Ground-state phase diagram of the Ising model on the centred rectangular lattice

The infinite centred rectangular lattice consists of the integer points (x, y) with x + y even, with metric R² = x² + 2y². Each site has a spin σ = ±1, and H = Σ J σᵢσⱼ, counting each pair once, with couplings labelled by symmetry class.

class | R² | example | pairs per site
1 | 3 | (0,0) to (1,1) | 2
3 | 8 | (0,0) to (0,2) | 1
4 | 11 | (0,0) to (3,1) | 2
6 | 16 | (0,0) to (4,0) | 1

Bound the ground-state energy per site, E₀, for all real J₁, J₃, J₄ and J₆.

With spatial averages C = ⟨σᵢσⱼ⟩, the energy per site is E = 2J₁C₁ + J₃C₃ + 2J₄C₄ + J₆C₆. An inequality that holds in every state of a small cluster can be averaged over all the cluster's symmetry images. That makes it a linear constraint on these moments in any configuration, periodic or not. Below, a, b, c, … are the values on a cluster's sites, in order, and brackets give the classes of their pairs.

On the triangle a (0,0), b (1,1), c (0,2) [ab, bc in class 1; ac in 3], ⟨(a−b+c)²⟩ = 3 − 4C₁ + 2C₃ ≥ 1, as the sum is odd, so L₁ = 1 − 2C₁ + C₃ ≥ 0.
On the triangle a (0,0), b (4,0), c (1,1) [ac in 1; bc in 4; ab in 6], (a+b−c)² ≥ 1 gives L₂ = 1 − C₁ − C₄ + C₆ ≥ 0.
On the sites of L₂, (b+c−a)² ≥ 1 gives L₃ = 1 − C₁ + C₄ − C₆ ≥ 0.
On (0,0), (3,1), (0,2) [ac in 3; ab, bc in 4], (a−b+c)² ≥ 1 gives L₄ = 1 + C₃ − 2C₄ ≥ 0.
On the sites of L₄, (a+b+c)² ≥ 1 gives L₅ = 1 + C₃ + 2C₄ ≥ 0.
On the sites of L₂, (a−b+c)² ≥ 1 gives L₆ = 1 + C₁ − C₄ − C₆ ≥ 0.
On the sites of L₂, (a+b+c)² ≥ 1 gives L₇ = 1 + C₁ + C₄ + C₆ ≥ 0.
On the sites of L₁, (a+b+c)² ≥ 1 gives L₈ = 1 + 2C₁ + C₃ ≥ 0.
On the parallelogram a (2,0), b (1,1), c (0,0), d (−1,1) [ab, bc, cd in 1; da in 4], one of a = b, b = c, c = d, d ≠ a must fail. Their failure rates obey 3(1 − C₁)/2 + (1 + C₄)/2 ≥ 1, or L₉ = 2 − 3C₁ + C₄ ≥ 0.
On the parallelogram a (2,0), b (−1,1), c (0,0), d (1,1) [bc, cd, da in 1; ab in 4], one of a = b, b ≠ c, c ≠ d, d ≠ a must fail. Their failure rates obey (1 − C₄)/2 + 3(1 + C₁)/2 ≥ 1, or L₁₀ = 2 + 3C₁ − C₄ ≥ 0.
On a (1,−1), b (−2,0), c (0,0), d (2,0), e (1,1) [ac, ad, ce, de in 1; bc, cd in a further class 2, with R² = 4; ae in 3; ab, be in 4; bd in 6], ⟨(a+b−c−d+e)²⟩ = 5 − 8C₁ + 2C₃ + 4C₄ − 2C₆ ≥ 1, so L₁₁ = 2 − 4C₁ + C₃ + 2C₄ − C₆ ≥ 0.
On the sites of L₁₁, ⟨(a−b+c+d+e)²⟩ = 5 + 8C₁ + 2C₃ − 4C₄ − 2C₆ ≥ 1, so L₁₂ = 2 + 4C₁ + C₃ − 2C₄ − C₆ ≥ 0.

These, with the obvious 1 − C₃ ≥ 0, enclose a polytope with 10 vertices. As E is linear, its least value at a vertex bounds E₀ from below.

vertex | k with Lₖ = 0 | C₁ | C₃ | C₄ | C₆ | E
I | 1, 2, 3, 4, 6, 9, 11 | 1 | 1 | 1 | 1 | 2J₁ + J₃ + 2J₄ + J₆
II | 1, 3, 4, 5, 6, 8, 11, 12 | 0 | −1 | 0 | 1 | J₆ − J₃
III | 3, 5, 6, 7, 8, 10, 12 | −1 | 1 | −1 | 1 | J₃ + J₆ − 2J₁ − 2J₄
IV | 2, 4, 6, 10, 12 | −1/3 | 1 | 1 | −1/3 | (3J₃ + 6J₄ − 2J₁ − J₆)/3
V | 1, 2, 5, 7, 9, 11 | 1/2 | 0 | −1/2 | −1 | J₁ − J₄ − J₆
VI | 2, 4, 7, 8, 10, 12 | −1/2 | 0 | 1/2 | −1 | J₄ − J₁ − J₆
VII | 3, 5, 7, 9, 11 | 1/3 | 1 | −1 | −1/3 | (2J₁ + 3J₃ − 6J₄ − J₆)/3
VIII | 2, 7, 9 | 1/2 | 1 | −1/2 | −1 | J₁ + J₃ − J₄ − J₆
IX | 1, 2, 4, 5, 7, 8 | 0 | −1 | 0 | −1 | −J₃ − J₆
X | 2, 7, 10 | −1/2 | 1 | 1/2 | −1 | J₃ + J₄ − J₁ − J₆

Periodic structures realize these:
I: σ = +1 everywhere.
II: σ = −1 only where x − y ≡ 0 mod 4 (2-site cell).
III: σ = −1 only where x ≡ 0 mod 2 (2-site cell).
IV: σ = −1 only where x ≡ 0 mod 3 (3-site cell).
V: σ = −1 only where x − y ≡ 0, 2 mod 8 (4-site cell).
VI: σ = −1 only where 3x − y ≡ 0, 2 mod 8 (4-site cell).
VII: σ = −1 only where x ≡ 0, 1, 2 mod 6 (6-site cell).
VIII: σ = −1 only where x ≡ 0, 1, 2, 3 mod 8 (8-site cell).
IX: σ = −1 only where x + 2y ≡ 0, 1, 3, 6 mod 8 (8-site cell).
X: σ = −1 only where x ≡ 0, 1, 3, 6 mod 8 (8-site cell).

As all 10 are realized, the bound is always exact. A realized vertex is a ground state wherever no adjacent vertex (in brackets) is lower, for example:
VIII: J₁ + 3J₄ + 2J₆ ≥ 0 (I), J₃ ≤ 0 (V), 2J₆ ≥ J₁ + 3J₄ (VII), J₄ ≥ J₁ (X).
IX: J₁ + J₃ + J₄ + J₆ ≥ 0 (I), J₆ ≥ 0 (II), J₃ + J₆ ≥ J₁ + J₄ (III), J₁ + J₃ ≥ J₄ (V), J₃ + J₄ ≥ J₁ (VI).
X: 2J₆ ≥ J₁ + 3J₄ (III), J₁ + 3J₄ + 2J₆ ≥ 0 (IV), J₃ ≤ 0 (VI), J₁ ≥ J₄ (VIII).

The last table starts from the box in which each moment has its own range, and admits the Lₖ by cluster size. It counts the region's vertices and those that a structure realizes. The searches whose results were kept took 0.6 s.

inequalities | vertices | realized | relative volume
none | 16 | 2 | 6.86
up to 3 sites | 6 | 4 | 1.14
up to 4 sites | 12 | 10 | 1.05
up to 5 sites | 10 | 10 | 1.00